Rydberg blockade on an 8×6 array, at detuning Δ = 1.5

48 atoms sit on a square grid of spacing 1:
  1  2  3  4  5  6
  7  8  9 10 11 12
 13 14 15 16 17 18
 19 20 21 22 23 24
 25 26 27 28 29 30
 31 32 33 34 35 36
 37 38 39 40 41 42
 43 44 45 46 47 48
A radius of 1.2 blockades 82 pairs. No such pair may be doubly excited. In units of half the Rabi frequency, H = −Σ σˣᵢ − Δk on the allowed configurations, where k counts excited atoms and Δ = 1.5. Bound the lowest energy E₀.

Bounds, including those on Hψ/ψ, ⟨k⟩ and the cliques' levels, are rounded outwards (lower ones down, upper ones up). Widths come from the printed bounds.

Keeping the blockade only inside the cliques {1,2}, {3,4}, {5,6}, {7,13}, {8,14}, {9,10}, {11,12}, {15,16}, {17,23}, {18,24}, {19,20}, {21,27}, {22,28}, {25,26}, {29,30}, {31,32}, {33,34}, {35,36}, {37,43}, {38,44}, {39,40}, {41,42}, {45,46}, {47,48} enlarges the space, which can only lower the energy. Each clique is then a superatom whose drive grows as √size, with lowest level −(1.5 + √(2.25 + 4×2))/2 > −2.351, so E₀ ≥ −24×2.351 = −56.424. Keeping it inside the larger parts {1…24} and {25…48}, with 36,787 and 36,787 states, certified diagonalization gives E₀ ≥ −24.050 − 24.050 = −48.1.

Off-diagonal elements are ≤ 0, so E₀ ≥ min Hψ/ψ for any ψ > 0 (Barta). The N(k) configurations with k excitations leave at most F(k) atoms free to be excited. Take ψ = 1.17ᵏ. Then Hψ/ψ (last column) is lowest for an excited set that leaves the most free:
k | N | F | −k/1.17 − 1.5k − 1.17F ≥
0 | 1 | 48 | −56.16
1 | 48 | 45 | −55.01
2 | 1046 | 42 | −53.85
3 | 13,732 | 40 | −53.87
4 | 121,560 | 38 | −53.88
5 | 769,820 | 35 | −52.73
6 | 3,612,344 | 33 | −52.74
7 | 12,842,256 | 31 | −52.76
8 | 35,093,344 | 29 | −52.77
9 | 74,412,500 | 27 | −52.79
10 | 123,186,310 | 25 | −52.8
11 | 159,834,860 | 23 | −52.82
12 | 162,959,262 | 21 | −52.83
13 | 130,801,432 | 19 | −52.85
14 | 82,815,006 | 17 | −52.86
15 | 41,465,716 | 15 | −52.88
16 | 16,481,550 | 13 | −52.89
17 | 5,228,500 | 11 | −52.9
18 | 1,333,340 | 10 | −54.09
19 | 275,696 | 8 | −54.1
20 | 46,562 | 6 | −54.12
21 | 6400 | 4 | −54.13
22 | 690 | 3 | −55.32
23 | 52 | 1 | −55.33
24 | 2 | 0 | −56.52
So this ψ gives E₀ ≥ −56.52. From above, ψ = 3ᵏ weights the rows by N×9ᵏ, mostly k = 17 (2.7%), k = 18 (6.1%), k = 19 (11.4%), k = 20 (17.3%), k = 21 (21.4%), k = 22 (20.8%), k = 23 (14.1%) and k = 24 (4.9%). The unrounded weights give ⟨k⟩ ≥ 20.877, so E₀ ≤ −(1.5 + 2/3)⟨k⟩ ≤ −45.23.

Now let ψ be any function of k. Barta gives E₀ ≥ −53.42 if every ratio r(k) = ψ(k+1)/ψ(k) has F(k)r(k) ≤ 53.42 − 1.5k − k/r(k−1). Rounding each down:
  r(0) = 53.42/48 → 1.112
  r(1) = (53.42 − 1.5 − 1/1.112)/45 → 1.133
  r(2) = (53.42 − 3 − 2/1.133)/42 → 1.158
  r(3) = (53.42 − 4.5 − 3/1.158)/40 → 1.158
  then 1.156, 1.188, 1.193, 1.195, 1.197, 1.2, 1.203, 1.207, 1.213, 1.221, 1.232, 1.249, 1.277, 1.327, 1.285, 1.266, 1.27, 1.346, 1.358, 1.983
and finally 53.42 − 36 − 24/1.983 ≈ 5.3 ≥ 0. This is a tridiagonal eigenproblem with squared off-diagonals (k+1)F(k) = 48, 90, 126, 160, 190, 210, 231, 248, 261, 270, 275, 276, 273, 266, 255, 240, 221, 198, 190, 160, 126, 88, 69, 24. Rayleigh's upper bound replaces F(k) by its mean (k+1)N(k+1)/N(k), giving 48, 87.2, 118, 142, 158, 169, 174, 175, 172, 166, 157, 147, 136, 124, 113, 102, 91.7, 82.6, 74.6, 67.6, 60.6, 52.2, 39.9, 22.2.

Barta's and Rayleigh's bounds, each optimized separately, with parameters counted after symmetry and widths relative to the 9.25 that driving provably gains below −36:
  ψ(k), from the two tridiagonal eigenvalues (24 parameters): [−53.42, −45.25], 88%
The larger parts do better from below, and narrow that to [−48.1, −45.25], 31%.

Elsewhere ψ(k) gives [−10.44, −9.85] at Δ = −4, [−31.83, −25.07] at Δ = 0, [−62.48, −55.91] at Δ = 2 and [−481.24, −481.10] at Δ = 20. For large Δ the ends approach −24Δ − 24/Δ and −24Δ − 22.2/Δ.